The octupole polarizability of a Coulomb well with a repulsive 1/r² core, in three dimensions

One particle moves in the 3D continuum with H = −½∇² + V and V = 21/r² − 7/r. The positive function ψ = r⁶ exp(−r) solves Hψ = Eψ with E = −1/2, and so is the ground state. For W = r³ P₃(cos θ), bound α = 2⟨Wψ|(H − E)⁻¹|Wψ⟩/⟨ψ|ψ⟩ from both sides, using only averages in ψ. Bounds are rounded outwards. Widths are taken from the printed bounds; other table entries, intermediate steps and diagnostics use unrounded values.

As an exception, percentages come from the printed numbers.

The density ψ² has ⟨r⁴⟩ = 4590, ⟨r⁵⟩ = 43605, ⟨r⁶⟩ = 436050, ⟨r⁷⟩ = 4578525 and ⟨r⁸⟩ = 50363775. With u = rψ′/ψ, ⟨u²r⁴⟩ = 78030, ⟨u²r⁵⟩ = 915705 and ⟨u²r⁶⟩ = 11119275, and by parts ⟨2urᵏ⟩ = −(k + 3)⟨rᵏ⟩. The angular factor Y = P₃(cos θ) has mean square 1/7, and −r²∇²Y = 12Y.

For a trial response Fψ, the energy above E is ½⟨|∇F|²⟩, so Hylleraas's principle reads α ≥ ⟨4FW − |∇F|²⟩. With F = f(r)Y this is (1/7)⟨4fr³ − f′² − 12f²/r²⟩. The best multiple of r³ gives Kirkwood's α ≥ (1/7)×872100²/96390 = 55233000/49 ≈ 1.127×10⁶. Adding r⁴ gives the matrix [96390, 1046520; 1046520, 12209400] and source v = (872100, 9157050), so f = 665r³/51 − 25r⁴/68 and α ≥ (1/7)×(16009875/2) = 2287125/2 ≈ 1.1435×10⁶.

From above, take any flow J that carries the induced charge, −∇·(ψ²J) = 2ψ²W. Then ⟨4FW − |∇F|²⟩ = ⟨|J|² − |J − ∇F|²⟩, so α ≤ ⟨|J|²⟩ (Thomson's principle), with no need for a gap. For J = aY r̂ + br∇Y, any a(r) fixes 12b = 2r⁴ + ra′ + (2 + 2u)a, and α ≤ (1/7)⟨a² + 12b²⟩. A purely angular flow gives α ≤ (1/21)⟨r⁸⟩ = 2398275. For a = cr², the bound is (1/84)[201455100 − 2×4360500c + Bc²], with B = 4×78030 − 28×4590 = 183600. At c = 95/4 it is α ≤ 32631075/28 ≈ 1.166×10⁶. Two terms have B = [183600, 1918620; 1918620, 21366450] and the source 5v, so a = 3325r²/151 + 25r³/151 and α ≤ 351819675/302 ≈ 1.1650×10⁶.

With n terms on each side (powers 3, 4, 2, 5, … in f, and one lower in a):
n | ms | α ≥ | α ≤ | width/α
1 | 0.7 | 1127000 | 1166000 | 3.4%
2 | 1 | 1143000 | 1165000 | 1.9%
3 | 2 | 1161510 | 1162070 | 0.048%
4 | 4 | 1161880 | 1162040 | 0.014%
6 | 9 | 1162007 | 1162022 | 0.0013%
8 | 16 | 1162018.7 | 1162020.8 | 0.00018%
12 | 37 | 1162020.520 | 1162020.598 | 6.7×10⁻⁶%

Before rounding, the width is exactly ⟨|J − ∇F|²⟩. The flow accounts for 10% of it at n = 1 and 14% at n = 2. Kirkwood's value, 55233000/49, is 3.0% too low. Read backwards with the last row, Unsöld's α ≤ 2⟨W²⟩/Δ limits the gap Δ from E to this channel's spectrum to at most 0.1073. The continuum is 1/2 above E, so the channel holds a bound state.